Weighted Anderson clusters for the spin-½ Heisenberg cross-coupled ladder with four-spin exchange

Each cell n ∈ ℤ has spins aₙ and bₙ of length ½ (ħ = 1), and

H = Σₙ [aₙ·aₙ₊₁ + bₙ·bₙ₊₁ + 0.75 aₙ·bₙ + aₙ·bₙ₊₁ + bₙ·aₙ₊₁ − (aₙ·bₙ₊₁)(bₙ·aₙ₊₁)].

Bound the ground-state energy per cell, e, by sharing each coupling among its copies in a finite cluster, equally and then optimally.

Gaps come from the printed, rounded bounds.

If the translates of K add up to H, then e is at least K's lowest level. All bounds are verified and rounded outwards. On the consecutive sites a₁, b₁, a₂, b₂ (written a₁…b₂), equal shares give

K = a₁·a₂ + b₁·b₂ + (3/8) (a₁·b₁ + a₂·b₂) + a₁·b₂ + b₁·a₂ − (a₁·b₂)(b₁·a₂).

For total spin 0, with a₁ + b₁ of length 0 or 1, the matrix is [[−3/4, √3/8], [√3/8, −9/4]]. The sectors of K begin at −(12 + √39)/8 ≈ −2.281 for total spin 0 (2 multiplets), −0.625 for 1 (3) and 1.125 for 2 (1). So e ≥ −2.281.

On a₁…a₃, equal shares give

K = (1/2) (a₁·a₂ + a₂·a₃ + b₁·a₂ + b₂·a₃) + b₁·b₂ + (3/8) (a₁·b₁ + a₂·b₂) + a₁·b₂ − (a₁·b₂)(b₁·a₂).

The sectors of K begin at −1.8952 for total spin ½ (5 multiplets), −0.598 for 3/2 (4) and 1.125 for 5/2 (1). So e ≥ −1.896.

The lowest multiplet has ⟨a₁·a₂⟩ = −0.31 and ⟨a₂·a₃⟩ = −0.24; ⟨a₁·b₁⟩ = 0.218 and ⟨a₂·b₂⟩ = 0.215; ⟨b₁·a₂⟩ = −0.60 and ⟨b₂·a₃⟩ = −0.17. To first order, moving part of a positive coupling to a copy with a higher mean raises the level, though the joint optimum need not follow this for every copy. Optimizing and rounding gives

K = 0.4 a₁·a₂ + 0.6 a₂·a₃ + b₁·b₂ − 0.1 a₁·b₁ + 0.85 a₂·b₂ + a₁·b₂ − 0.2 b₁·a₂ + 1.2 b₂·a₃ − (a₁·b₂)(b₁·a₂).

The sectors of K begin at −1.7374 for total spin ½, −1.273 for 3/2 and 1.125 for 5/2. So e ≥ −1.738. This cluster's −1.737 in the table below uses the shares before rounding.

Matrix-product states of bond dimension χ give e ≤ −1.129 (χ = 2), −1.314 (χ = 4), −1.342 (χ = 8), −1.350 (χ = 16) and −1.351 (χ = 32 to 48). For 11 of the 21 clusters tried, picked by their results, the table has the lower bound with equal shares, that level's total spin, and the bound with optimized shares. A gap is the distance to −1.351 as a fraction of |e| ≈ 1.351.

cluster | spins | states | equal shares | total spin | gap | optimized | gap | time
a₁…b₂ | 4 | 16 | −2.281 | 0 | 69% | −2.281 | 69% | 0.01 s
a₁…a₃ | 5 | 32 | −1.896 | ½ | 40% | −1.737 | 29% | 0.03 s
a₁…b₃ | 6 | 64 | −1.513 | 1 | 12% | −1.511 | 12% | 0.01 s
a₁…a₄ | 7 | 128 | −1.553 | ½ | 15% | −1.511 | 12% | 0.09 s
b₁…a₅ | 8 | 256 | −1.611 | 0 | 19% | −1.511 | 12% | 0.1 s
a₁…a₅ | 9 | 512 | −1.52801 | ½ | 13% | −1.462 | 8.2% | 0.3 s
a₁…b₅ | 10 | 1024 | −1.459 | 1 | 8.0% | −1.416 | 4.8% | 1 s
b₁…a₆ | 10 | 1024 | −1.541 | 0 | 14% | −1.461 | 8.1% | 1 s
a₁…a₆ | 11 | 2048 | −1.474 | ½ | 9.1% | −1.416 | 4.8% | 5 s
b₁…b₇ | 13 | 8192 | −1.460 | ½ | 8.1% | −1.403 (unconverged) | 3.8% | 11 s
a₁…b₇ | 14 | 16384 | −1.431 | 1 | 5.9% | −1.388 (unconverged) | 2.7% | 20 s

So −1.388 ≤ e ≤ −1.351. The lower bound comes from the row a₁…b₇, by a separate certificate that is not printed. Optimized, a₁…b₅ already beats the −1.431 of 14 spins with equal shares. On a₁…b₅ optimizing gains 0.043. With the rest kept equal, reweighting aₙ·aₙ₊₁, bₙ·bₙ₊₁, aₙ·bₙ₊₁ and bₙ·aₙ₊₁ alone recovers 99.8% of the unrounded gain; aₙ·bₙ alone, 5%; (aₙ·bₙ₊₁)(bₙ·aₙ₊₁) alone, 70% (separate gains need not add up).

On a₁…b₅, the rounded shares below, listed from left to right, prove e ≥ −1.416. At the optimum, some state of the lowest level gives all copies of a term one mean. The means are uncertified.

term | copies' means at equal shares | new shares | common mean at the optimum | trial state
aₙ·aₙ₊₁ | −0.34, −0.28, −0.28, −0.34 | 0.16, 0.34, 0.34, 0.16 | −0.311 | −0.306
bₙ·bₙ₊₁ | −0.34, −0.28, −0.28, −0.34 | 0.16, 0.34, 0.34, 0.16 | −0.311 | −0.306
aₙ·bₙ | 0.24, 0.24, 0.25, 0.24, 0.24 | 0.15, 0.17, 0.11, 0.17, 0.15 | 0.242 | 0.243
aₙ·bₙ₊₁ | −0.48, −0.33, −0.33, −0.48 | 0.14, 0.36, 0.36, 0.14 | −0.389 | −0.377
bₙ·aₙ₊₁ | −0.48, −0.33, −0.33, −0.48 | 0.14, 0.36, 0.36, 0.14 | −0.389 | −0.377
(aₙ·bₙ₊₁)(bₙ·aₙ₊₁) | 0.29, 0.15, 0.15, 0.29 | −0.22, −0.28, −0.28, −0.22 | 0.197 | 0.170

Periodic rings have the uncertified energies per cell −1.4152 for 6 cells (below [−1.388, −1.351]), −1.2572 for 7 (above) and −1.3848 for 8 (inside).

With coupling J on (aₙ·bₙ₊₁)(bₙ·aₙ₊₁), the cluster a₁…a₃ has these rounded best shares. The upper bounds use χ ≤ 16.

J | equal-share bound | shares of aₙ·aₙ₊₁ | aₙ·bₙ | bₙ·aₙ₊₁ | e ≥ | e ≤
−0.25 | −1.594 | 0.5, 0.5 | 0.75, 0 | 0.25, 0.75 | −1.563 | −1.242
−0.5 | −1.685 | 0.4, 0.6 | 0.4, 0.35 | 0.1, 0.9 | −1.622 | −1.274
−1.5 | −2.132 | 0.25, 0.75 | −0.75, 1.5 | −0.5, 1.5 | −1.864 | −1.441
−2 | −2.384 | 0.2, 0.8 | −0.65, 1.4 | −0.75, 1.75 | −1.972 | −1.547